Proving Temple's hypothesis for ¹Σ⁺ and ³Σ⁺ in two electrons on charges 5/4 and 1/2 at R = 2 bohr

Two electrons move in the continuum around fixed point charges: X(1) and X(2) are a distance R apart, where R = 2. In atomic units Ĥ = h₁ + h₂ + 1/r₁₂, with h = −∇²/2 − (5/4)/r_X(1) − (1/2)/r_X(2). Energies omit the Coulomb energy among the centres, (5/8)/2 = 0.3125. The point group is C∞v, of whose rotations about the z axis only multiples of 45° are used to sort the states. In each of the sectors ¹Σ⁺ (totally symmetric) and ³Σ⁺, the levels are E₀ ≤ E₁ ≤ …, with each multiplet counted once. How much repulsion must a bound on E₁ keep for Temple's inequality to bound E₀?

Bounds are rounded outwards (lower ones and ρ down, upper ones up). Gaps and widths come from the printed numbers, and the gaps are rounded up.

For a normalized ψ of K symmetrized correlated Gaussians, λ = ⟨Ĥ⟩ is an upper bound and r = (Ĥ − λ)ψ is the residual. If λ < ρ ≤ E₁, then (Ĥ − E₀)(Ĥ − ρ) ≥ 0, which gives Temple's E₀ ≥ λ − ‖r‖²/(ρ − λ). Even with half its kinetic energy, h is certified to stay above −1.85. So with T the electrons' kinetic energy and any s > 0, Ĥ + c ≥ (T + s)/2 for c = 3.7 + s/2. Dividing the product by Ĥ + c discounts the residual's short wavelengths, and gives the weighted bound E₀ ≥ λ − μ(ρ + c)/(ρ − λ) for a certified μ ≥ 2⟨r|(T + s)⁻¹|r⟩. Both norms are rounded up far enough to cover the rounding of λ.

The states of h below −0.078 are counted by the eigenvalues above 1 of its Birman–Schwinger kernel. Expanding that in 1300 Sturmians, with a bound on the rest, shows that eigenvalue number 31 is at most 0.909, so there are only 30: 10×σ + 6×π + 3×δ + φ. Gaussian orbitals |i⟩ approximate those, and 5×σ + 3×π + δ more allow for correlation. Bounds on their residuals prove h ≥ Σ eᵢ|i⟩⟨i| − 0.078(1 − P), where P projects on all 43. These are the main ones used below, with their radius about the centre of charge, their mean inverse distance from each kind of centre (which shows where they sit) and their e:

orbital | √⟨r²⟩ | ⟨1/r_X(1)⟩ | ⟨1/r_X(2)⟩ | e
1σ | 1.42 | 1.24 | 0.55 | −1.0386
2σ | 2.80 | 0.48 | 0.66 | −0.4513
3σ | 4.53 | 0.35 | 0.25 | −0.3081
4σ | 7.1 | 0.20 | 0.24 | −0.1857
5σ | 6.2 | 0.21 | 0.21 | −0.1765
6σ | 9.5 | 0.17 | 0.13 | −0.1466
7σ | 13 | 0.11 | 0.13 | −0.1018
8σ | 12 | 0.12 | 0.12 | −0.0986
9σ | 11 | 0.11 | 0.11 | −0.0971

Without repulsion a configuration has its bare energy, the sum of its e. A state with an electron outside P is only known to lie above −1.0386 − 0.078 = −1.1166, a ceiling on every bound from these orbitals. Bazley's projection restores part of the repulsion: by Cauchy–Schwarz, 1/r₁₂ is at least the operator that is (Q r₁₂ Q)⁻¹ on a set Q of configurations and 0 elsewhere, so that replacement lowers every level. A bound is set either by an eigenvalue of the matrix inside Q or by something left outside. Q starts from the lowest two configurations. Each later step adds the lowest one outside if that holds the bound down, and otherwise the one that gains most at that step. The first few give a certificate: with their bare energies D on a diagonal and a rounded matrix M ≥ Q r₁₂ Q, completing squares in D + M⁻¹ − x leaves as many negative ones as there are eigenvalues below x. That is done with the exact M⁻¹ and shown rounded, without terms under 0.0005, and rounding M and x can leave it a little below the table's row for the same configurations. The conclusions use each table's last row, and not these short certificates. Each table also shows how far below λ the two bounds on E₀ fall with that ρ, rounded up.

¹Σ⁺ has 15·16/2 (σ⊗σ) + 9·10/2 (π⊗π) + 4·5/2 (δ⊗δ) + 1·2/2 (φ⊗φ) = 176 configurations. With K = 256 (22 s), λ = −1.42906729, ‖r‖² = 0.00870, s = 1, c = 4.2 and μ = 2.00×10⁻⁷.

added to Q | its bare energy | ρ set by | ρ | ρ − λ | Temple gap | weighted gap
nothing |  | 1σ 2σ | −1.490 | −0.06093271 | no bound | no bound
(1σ)² | −1.0386 − 1.0386 = −2.0772 | 1σ 2σ | −1.490 | −0.06093271 | no bound | no bound
1σ 2σ | −1.0386 − 0.4513 = −1.4899 | 1σ 3σ | −1.347 | 0.08206729 | 0.107 | 0.00000696
1σ 3σ | −1.0386 − 0.3081 = −1.3467 | 1σ 4σ | −1.225 | 0.20406729 | 0.0427 | 0.00000292
1σ 4σ | −1.0386 − 0.1857 = −1.2243 | 1σ 5σ | −1.216 | 0.21306729 | 0.0409 | 0.00000281
1σ 5σ | −1.0386 − 0.1765 = −1.2151 | 1σ 6σ | −1.186 | 0.24306729 | 0.0358 | 0.00000248
1σ 6σ | −1.0386 − 0.1466 = −1.1852 | 1σ 7σ | −1.141 | 0.28806729 | 0.0303 | 0.00000213
all 176 |  | Q's matrix | −1.128 | 0.30106729 | 0.0289 | 0.00000205

In this order it takes two configurations to lift ρ above λ. For the first three, with x = −1.115:

rows of M | rows of M⁻¹, to four decimals | diagonal of D + M⁻¹ − x
1.732  −0.291  −0.454 | 0.6032  0.0579  0.0614 | −0.3590
−0.291  2.779  0.240 | 0.0579  0.3672  −0.0146 | −0.0077
−0.454  0.240  4.236 | 0.0614  −0.0146  0.2435 | 0.0118

The quadratic form is about −0.359(v₁ − 0.161v₂ − 0.171v₃)² + 0.0223(v₃ − 0.212v₂)² + 0.0006v₂². Outside Q nothing is below 1σ 4σ at −1.2243, so E₁ ≥ −1.2243.

³Σ⁺ has 15·14/2 (σ⊗σ) + 9·8/2 (π⊗π) + 4·3/2 (δ⊗δ) = 147 configurations. With K = 256 (21 s), λ = −1.1687000, ‖r‖² = 0.00965, s = 1, c = 4.2 and μ = 9.02×10⁻⁷.

added to Q | its bare energy | ρ set by | ρ | ρ − λ | Temple gap | weighted gap
nothing |  | 1σ 3σ | −1.347 | −0.1783000 | no bound | no bound
1σ 2σ | −1.0386 − 0.4513 = −1.4899 | 1σ 4σ | −1.225 | −0.0563000 | no bound | no bound
1σ 3σ | −1.0386 − 0.3081 = −1.3467 | 1σ 5σ | −1.216 | −0.0473000 | no bound | no bound
1σ 4σ | −1.0386 − 0.1857 = −1.2243 | 1σ 6σ | −1.186 | −0.0173000 | no bound | no bound
1σ 5σ | −1.0386 − 0.1765 = −1.2151 | Q's matrix | −1.183 | −0.0143000 | no bound | no bound
1σ 6σ | −1.0386 − 0.1466 = −1.1852 | 1σ 7σ | −1.141 | 0.0277000 | 0.349 | 0.0000997
1σ 7σ | −1.0386 − 0.1018 = −1.1404 | 1σ 8σ | −1.138 | 0.0307000 | 0.315 | 0.0000900
1σ 8σ | −1.0386 − 0.0986 = −1.1372 | 1σ 9σ | −1.136 | 0.0327000 | 0.296 | 0.0000846
all 147 |  | Q's matrix | −1.119 | 0.0497000 | 0.195 | 0.0000560

In this order it takes five configurations to lift ρ above λ. For the first five, with x = −1.125:

rows of M | rows of M⁻¹, to four decimals | diagonal of D + M⁻¹ − x
3.22  −0.17  −0.71  0.21  −0.04 | 0.3189  0.0120  0.0321  −0.0096  0.0039 | −0.0460
−0.17  4.34  0.23  0.05  −1.19 | 0.0120  0.2400  −0.0057  −0.0025  0.0320 | 0.0183
−0.71  0.23  6.90  −0.33  −0.25 | 0.0321  −0.0057  0.1489  0.0072  0.0036 | 0.0496
0.21  0.05  −0.33  5.94  −0.04 | −0.0096  −0.0025  0.0072  0.1691  0.0006 | 0.0790
−0.04  −1.19  −0.25  −0.04  8.88 | 0.0039  0.0320  0.0036  0.0006  0.1170 | 0.0568

The quadratic form is about 0.0790(v₄ − 0.121v₁ − 0.032v₂ + 0.091v₃ + 0.007v₅)² + 0.0568(v₅ + 0.070v₁ + 0.564v₂ + 0.062v₃)² + 0.0487(v₃ + 0.672v₁ − 0.154v₂)² − 0.0694(v₁ − 0.208v₂)² + 0.0020v₂². Outside Q nothing is below 1σ 7σ at −1.1404, so E₁ ≥ −1.1404.

Below, E₀ is enclosed by λ and the smallest gap. Separate Ritz calculations bound E₁ from above. The width of E₀'s enclosure is given relative to the ionization energy (the ion's ground energy, from a separate trial function, less this level's upper bound: −1.039 + 1.429 = 0.390 for ¹Σ⁺, −1.039 + 1.168 = 0.129 for ³Σ⁺).

sector | leading configurations of E₀ → E₁ (uncertified) | E₀ | width | E₁ | E₁ − E₀
¹Σ⁺ | (1σ)² (84%) → 1σ 4σ (52%) | [−1.42906934, −1.42906729] | 0.00053% | [−1.128, −1.124] | [0.301, 0.306]
³Σ⁺ | 1σ 2σ (77%) → 1σ 3σ (62%) | [−1.1687560, −1.1687000] | 0.043% | [−1.119, −1.117] | [0.049, 0.052]

The second Ritz value of ψ's Gaussians, −1.116 in ¹Σ⁺, is above E₁ and would be a false ρ. The lowest triplet is ³Σ⁺, as the same methods give at least −1.1166 in every other sector.